Completing the square for a quartic potential in two dimensions

(a) A particle in two dimensions has H = −∇² + V with V = r⁴ + r²/4 + 4r (ħ²/2m = 1). E₀ is its lowest energy. Bound E₀ from below by factorizing H, and from above by a trial state.
(b) As in (a), with V = r⁴ + r² + 4r.
(c) As in (a), with V = r⁴ + 2r² + 4r.

Bounds are rounded outwards (lower ones down, upper ones up). Gaps, and the percentages by which bounds miss, come from the rounded numbers as printed.

(a) The ground state has no node, so work among radial states. Here ∇²ψ = ψ″ + ψ′/r, with weight r.

For real W(r), integrating ‖ψ′ + Wψ‖² by parts gives H = A†A + U, with A = d/dr + W and U = V + div W − W², where div W = W′ + W/r (it is enough to treat ψ that vanish near r = 0). As A†A ≥ 0, E₀ ≥ inf U, and a number lies under U if the difference can be written with no negative term.

With W = ar, U = r⁴ + (1/4 − a²)r² + 4r + 2a, and inf U is largest near a = 2.24. For W = 9r/4,
  div W = 9/2 and W² = 81r²/16
  U = r⁴ − 77r²/16 + 4r + 9/2
  U − 13/3 = r⁴ − 77r²/16 + 4r + 1/6 = r(r − 13/10)²(r + 13/5) + (103/400)(r − 4/5)² + 9r/500 + 7/3750 ≥ 0
so E₀ ≥ 13/3 > 4.3333.

With W = br + a, U = r⁴ + (1/4 − b²)r² + (4 − 2ab)r + 2b − a² + a/r, and inf U is largest near a = 0.107 and b = 1.95. For W = 23r/12 + 1/8,
  div W = 23/6 + 1/(8r) and W² = 529r²/144 + 23r/48 + 1/64
  U = r⁴ − 493r²/144 + 169r/48 + 733/192 + 1/(8r)
  r(U − 199/40) = r⁵ − 493r³/144 + 169r²/48 − 1111r/960 + 1/8 = (r − 1/4)²[r(r − 1)² + (5/2)(r − 61/72)² + 4993/103680] + (37/1280)(r − 7/12)² ≥ 0
so E₀ ≥ 199/40 = 4.975.

Upper bound. The mean energy of any trial state is at least E₀. The state ψ = e^(−a²r²/2) has ⟨rⁿ⁺²⟩/⟨rⁿ⟩ = (n + 2)/(2a²) and ⟨r⟩ = √π/(2a), and kinetic energy a². So ⟨H⟩ = a² + 2/a⁴ + 1/(4a²) + 2√π/a, which has a minimum near a = 1.47, and a = 22/15 gives E₀ ≤ 484/225 + 50625/117128 + 225/1936 + 15√π/11 < 5.1166.

So 4.9750 ≤ E₀ ≤ 5.1166, a gap of 2.8% of the zero-point energy. Numerically (uncertified) E₀ ≈ 5.11445. On the same scale the lower bounds 4.3333 and 4.9750 miss it by 15% and 2.7%, and the upper by 0.042%. In the numerical state, and for the last W, ⟨A†A⟩ makes up 5% of E₀ − 199/40 and ⟨U − 199/40⟩ the other 95%.

(b) With W = ar, U = r⁴ + (1 − a²)r² + 4r + 2a, and inf U is largest near a = 2.40. For W = 19r/8,
  div W = 19/4 and W² = 361r²/64
  U = r⁴ − 297r²/64 + 4r + 19/4
  U − 19/4 = r⁴ − 297r²/64 + 4r = r²(r − 1)² + 2r(r − 361/256)² + 751r/32768 ≥ 0
so E₀ ≥ 19/4 = 4.75.

Upper bound. The state ψ = e^(−a²r²/2) has ⟨rⁿ⁺²⟩/⟨rⁿ⟩ = (n + 2)/(2a²) and ⟨r⟩ = √π/(2a), and kinetic energy a². So ⟨H⟩ = a² + 2/a⁴ + 1/a² + 2√π/a, which has a minimum near a = 1.53, and a = 3/2 gives E₀ ≤ 9/4 + 32/81 + 4/9 + 4√π/3 = 1001/324 + 4√π/3 < 5.453.

So 4.750 ≤ E₀ ≤ 5.453, a gap of 13% of the zero-point energy. Numerically (uncertified) E₀ ≈ 5.4486. On the same scale the lower bound misses it by 13%, and the upper by 0.081%. In the numerical state, ⟨A†A⟩ makes up under 1% of E₀ − 19/4 and ⟨U − 19/4⟩ the rest.

(c) With W = ar, U = r⁴ + (2 − a²)r² + 4r + 2a, and inf U is largest near a = 2.60. For W = 31r/12,
  div W = 31/6 and W² = 961r²/144
  U = r⁴ − 673r²/144 + 4r + 31/6
  U − 41/8 = r⁴ − 673r²/144 + 4r + 1/24 = (r − 5/4)²(r² + 5r/2 + 1/72) + 37r/288 + 23/1152 ≥ 0
so E₀ ≥ 41/8 = 5.125.

With W = br + a, U = r⁴ + (2 − b²)r² + (4 − 2ab)r + 2b − a² + a/r, and inf U is largest near a = 0.109 and b = 2.34. For W = 7r/3 + 7/60,
  div W = 14/3 + 7/(60r) and W² = 49r²/9 + 49r/90 + 49/3600
  U = r⁴ − 31r²/9 + 311r/90 + 16751/3600 + 7/(60r)
  r(U − 23/4) = r⁵ − 31r³/9 + 311r²/90 − 3949r/3600 + 7/60 = (r − 9/10)²[(r − 1/4)²(r + 371/162) + 1693r/34992 + 7/7776] + 4r⁴/405 + 107r³/54675 ≥ 0
so E₀ ≥ 23/4 = 5.75.

Upper bound. The state ψ = e^(−a²r²/2) has ⟨rⁿ⁺²⟩/⟨rⁿ⟩ = (n + 2)/(2a²) and ⟨r⟩ = √π/(2a), and kinetic energy a². So ⟨H⟩ = a² + 2/a⁴ + 2/a² + 2√π/a, which has a minimum near a = 1.59, and a = 8/5 gives E₀ ≤ 64/25 + 625/2048 + 25/32 + 5√π/4 < 5.862.

So 5.750 ≤ E₀ ≤ 5.862, a gap of 1.9% of the zero-point energy. Numerically (uncertified) E₀ ≈ 5.8606. On the same scale the lower bounds 5.125 and 5.750 miss it by 13% and 1.9%, and the upper by 0.024%. In the numerical state, and for the last W, ⟨A†A⟩ makes up 2% of E₀ − 23/4 and ⟨U − 23/4⟩ the other 98%.